Inner projections for two anyons with statistics parameter 1/5 in a trap, with dipolar repulsion

Two anyons in a plane gain the phase exp(iπα), α = 1/5, on exchange, and their wavefunction vanishes at contact. They have H = ½(p₁² + p₂² + r₁² + r₂²) + V in oscillator units, with V = 1/r³ at distance r. E is the lowest level with relative angular momentum α and an unexcited centre of mass.

Bounds are rounded outwards (lower ones down, upper ones up). Gaps come from the printed numbers.

Write the state as f(r) times the free r^(1/5) exp(−r²/4). On f, H = 11/5 + K + V, and means ⟨…⟩ have the weight r^(7/5) exp(−r²/2). Here Krᵏ = k rᵏ − k(k + 2/5) rᵏ⁻², so Kr = −(7/5)/r + r and Kr² = −24/5 + 2r². Its levels are 0, 2, 4, … ⟨Krᵏ⟩ = 0 and ⟨r⟩ = μ = √2 Γ(17/10)/Γ(6/5) ≈ 1.399535 give ⟨r⁻¹⟩ = (5/7)μ, ⟨r²⟩ = 12/5, ⟨r³⟩ = (17/5)μ, ⟨r⁴⟩ = 264/25, ⟨r⁵⟩ = (459/25)μ, ⟨r⁶⟩ = 8448/125 and ⟨r⁷⟩ = (16983/125)μ.

Schwarz's inequality gives V ≥ |g⟩⟨g|/⟨g²/V⟩ for any g. Choosing g = (K − ε)f makes this weaker repulsion solvable: it lifts as many of K's levels above ε as the quadratic form G = ⟨fg⟩ + ⟨g²/V⟩ has negative directions. Try f = 1, with Kf = 0 and 1/V = r³:
⟨r³f²⟩ = ⟨r³⟩ = (17/5)μ.
So G ≈ 4.7584ε² − ε, negative from 0 to 0.210. Hence E − 11/5 ≥ 0.210.

At ε = 0.786, one level must be lifted:
f = 1 − 10.7r + 0.552r²
g = 14.98/r − 3.4356 − 2.2898r + 0.670128r²
⟨fg⟩ ≈ −69.299315
⟨g²/V⟩ ≈ 69.298893.
G ≈ −0.000422 < 0, so E − 11/5 ≥ 0.786. Bazley's projection on 1, 2, 4, 8 and 16 of K's eigenfunctions gives 0.210, 0.375, 0.572, 0.712 and 0.772.

Building f from the first n of 1, r, r², …, with Rayleigh–Ritz in r, r², r³, …, encloses E − 11/5. Gaps are relative to V's shift of this level, about 0.795.
n | lower | upper | gap | time
2 | 0.71 | 0.83 | 15% | 9 ms
3 | 0.786 | 0.816 | 3.8% | 10 ms
4 | 0.791 | 0.806 | 1.9% | 10 ms
6 | 0.7915 | 0.7969 | 0.68% | 20 ms
8 | 0.7932 | 0.7954 | 0.28% | 30 ms
12 | 0.79495 | 0.79524 | 0.036% | 0.10 s
16 | 0.795130 | 0.795183 | 0.0067% | 0.11 s
24 | 0.7951370 | 0.7951432 | 0.00078% | 0.26 s
So 2.9951370 ≤ E ≤ 2.9951432.